Temple's bound for H₆⁵⁺ as a piece of the face-centred cubic lattice

Nuclei 1–6, each of charge 1, are fixed at (0,1,0), (1,1,1), (1,3,1), (2,0,1), (2,2,1) and (3,2,2), in units of 3/√2. An electron in ℝ³, at distances r₁, …, r₆ from them, has H = −½Δ − 1/r₁ − … − 1/r₆ in atomic units. We enclose its ground energy E from a trial function's mean ⟨H⟩ and variance σ².

Bounds are rounded outwards (lower ones down, upper ones up), and gaps come from the printed numbers. Each basis's ⟨H⟩ and Eckart's numerator are rounded up, and ρ and Eckart's denominator down.

The point group Ci makes the sites within {1,6}, {2,5} and {3,4} equivalent. The distances, which the sums use unrounded, are
site | to 1 | to 2 | to 3 | to 4 | to 5 | to 6 | others' charge/distance, summed | ⟨H⟩ in its 1s orbital
1 | 0 | 3 | 5.20 | 5.20 | 5.20 | 7.94 | 1.04 | −1.53
2 | 3 | 0 | 4.24 | 3 | 3 | 5.20 | 1.43 | −1.92
3 | 5.20 | 4.24 | 0 | 6.71 | 3 | 5.20 | 1.10 | −1.60

The ground state has no node, so the group leaves it unchanged, and all trial functions below are invariant too. If ρ is at most the next level of that symmetry, then ⟨(H−E)(H−ρ)⟩ ≥ 0, so E ≥ ⟨H⟩ − σ²/(ρ − ⟨H⟩) once ⟨H⟩ < ρ. Birman–Schwinger with N Sturmian shells on each of the 6 sites and a bounded tail certifies these floors under the first three such levels:
N | lowest | second | third | time
2 | −3.57 | −3.56 | −3.56 | 30 ms
4 | −2.23 | −2.05 | −2.04 | 60 ms
6 | −2.07 | −1.69 | −1.65 | 0.1 s
8 | −2.04 | −1.61 | −1.56 | 0.8 s
10 | −2.029 | −1.579 | −1.531 | 2.7 s
So take ρ = −1.58.

As a first trial function u, add up
e^(−0.4rᵢ²) + e^(−2.5rᵢ²) for i = 1,6;
e^(−0.08rᵢ²) + 10e^(−0.4rᵢ²) + 7e^(−2.5rᵢ²) for i = 2,5;
2e^(−0.4rᵢ²) + 2e^(−2.5rᵢ²) for i = 3,4.
With T = −½Δ and V = T − H, normalized u has ⟨T⟩ = 0.414, ⟨V⟩ = 2.404, ‖Tu‖² = 0.680, 2⟨Tu,Vu⟩ = 3.079 and ⟨V²⟩ = 6.610. So ⟨H⟩ is in [−1.990, −1.989] and σ² = ‖Hu‖² − ⟨H⟩² ≈ 0.680 − 3.079 + 6.610 − 3.959, from unrounded integrals, is at most 0.253, which gives E ≥ −1.990 − 0.253/0.409 ≥ −2.61.

Now give each site Gaussians with exponents 0.02×2.5ʲ, j = 0–31 for s, 1–10 for p, 1–6 for d and 2–4 for f, and keep their combinations of that symmetry; the interval integrals take 12 s. Temple uses the Ritz vector, and Lehmann's bound is Temple's maximized over the basis, which grows in j or in angular momentum, whichever gives the smaller σ². The split is the percentage of σ² within 0.12 of a site, from 0.12 to 1.2, and beyond 1.2 (uncertified).
basis | size | ⟨H⟩ | σ² ≤ | split | Temple | Lehmann | its gap/(−E)
s, j≤3 | 12 | −1.949 | 0.288 | 34/53/13 | −2.73 | −2.61 | 33%
s, j≤6 | 21 | −2.002 | 0.220 | 78/16/6 | −2.53 | −2.40 | 20%
s, j≤10 | 33 | −2.003 | 0.0609 | 68/11/21 | −2.15 | −2.14 | 6.8%
s, j≤15 | 48 | −2.0039 | 0.0239 | 18/28/54 | −2.061 | −2.057 | 2.6%
sp, j≤15 | 138 | −2.0206 | 0.00575 | 71/8/21 | −2.034 | −2.034 | 0.66%
sp, j≤20 | 153 | −2.02060 | 0.00215 | 21/21/58 | −2.0255 | −2.0251 | 0.22%
spd, j≤20 | 243 | −2.02121 | 0.000630 | 66/9/25 | −2.0227 | −2.0226 | 0.069%
spd, j≤25 | 258 | −2.021219 | 0.000256 | 17/22/61 | −2.02180 | −2.02175 | 0.026%
spdf, j≤25 | 321 | −2.021264 | 6.14×10⁻⁵ | 71/11/18 | −2.02141 | −2.02140 | 0.0067%
spdf, j≤31 | 339 | −2.0212643 | 2.19×10⁻⁵ | 19/31/50 | −2.021314 | −2.021304 | 0.0020%
In the last row Temple's bound is 2.19×10⁻⁵/0.441 ≈ 5.0×10⁻⁵ under ⟨H⟩, and beats the Sturmian floor −2.029.

Raising the top exponent from 4.9 to 191 divides σ² by 3.6 and lifts Temple's bound by 0.38, while the unrounded ⟨H⟩ moves by 0.002. A missing cusp costs variance in proportion to (charge × ψ)² at the site. The best ψ has |ψ| = 0.053 at {1,6}, |ψ| = 0.38 at {2,5} and |ψ| = 0.082 at {3,4}, which, counting every site, predicts shares of 2%, 94% and 4%; within 0.12 of the sites, the row s, j≤6 has 2%, 94% and 4%.

Leaving out some of the 339 functions moves the two unrounded bounds as follows:
left out | ⟨H⟩ rises by | Lehmann falls by
j>10 | 7.7×10⁻⁶ | 0.078
exponents up to 0.05 | 3.1×10⁻⁷ | 1.6×10⁻⁶
p | 0.0012 | 0.0069
d | 0.00032 | 0.0017
f | 4.5×10⁻⁵ | 0.00036
those on {1,6} | 0.0012 | 0.0011
those on {2,5} | 0.089 | 0.17
those on {3,4} | 0.0028 | 0.0020

The second level's floor from N = 4, −2.05, is under E itself and can't serve as ρ. With ρ = −1.69 from N = 6, Temple's last gap would be 6.6×10⁻⁵ in place of 5.0×10⁻⁵. Ignoring symmetry, ρ couldn't exceed the first excited level, about −1.822 (uncertified), which would widen the gap at least 2.2-fold. Lehmann's method with two levels under ρ = −1.54 gives E ≥ −2.021300. Its floor for the second level of this symmetry, with the second Ritz value, puts that level in [−1.5584, −1.5573], which is [0.4628, 0.4640] above E. By Eckart's inequality, at most (⟨H⟩ − E)/(ρ − E) ≤ 3.6×10⁻⁵/0.441 ≤ 8.2×10⁻⁵ of the last Ritz vector's squared norm lies outside the true state. Altogether −2.0213 ≤ E ≤ −2.0212643.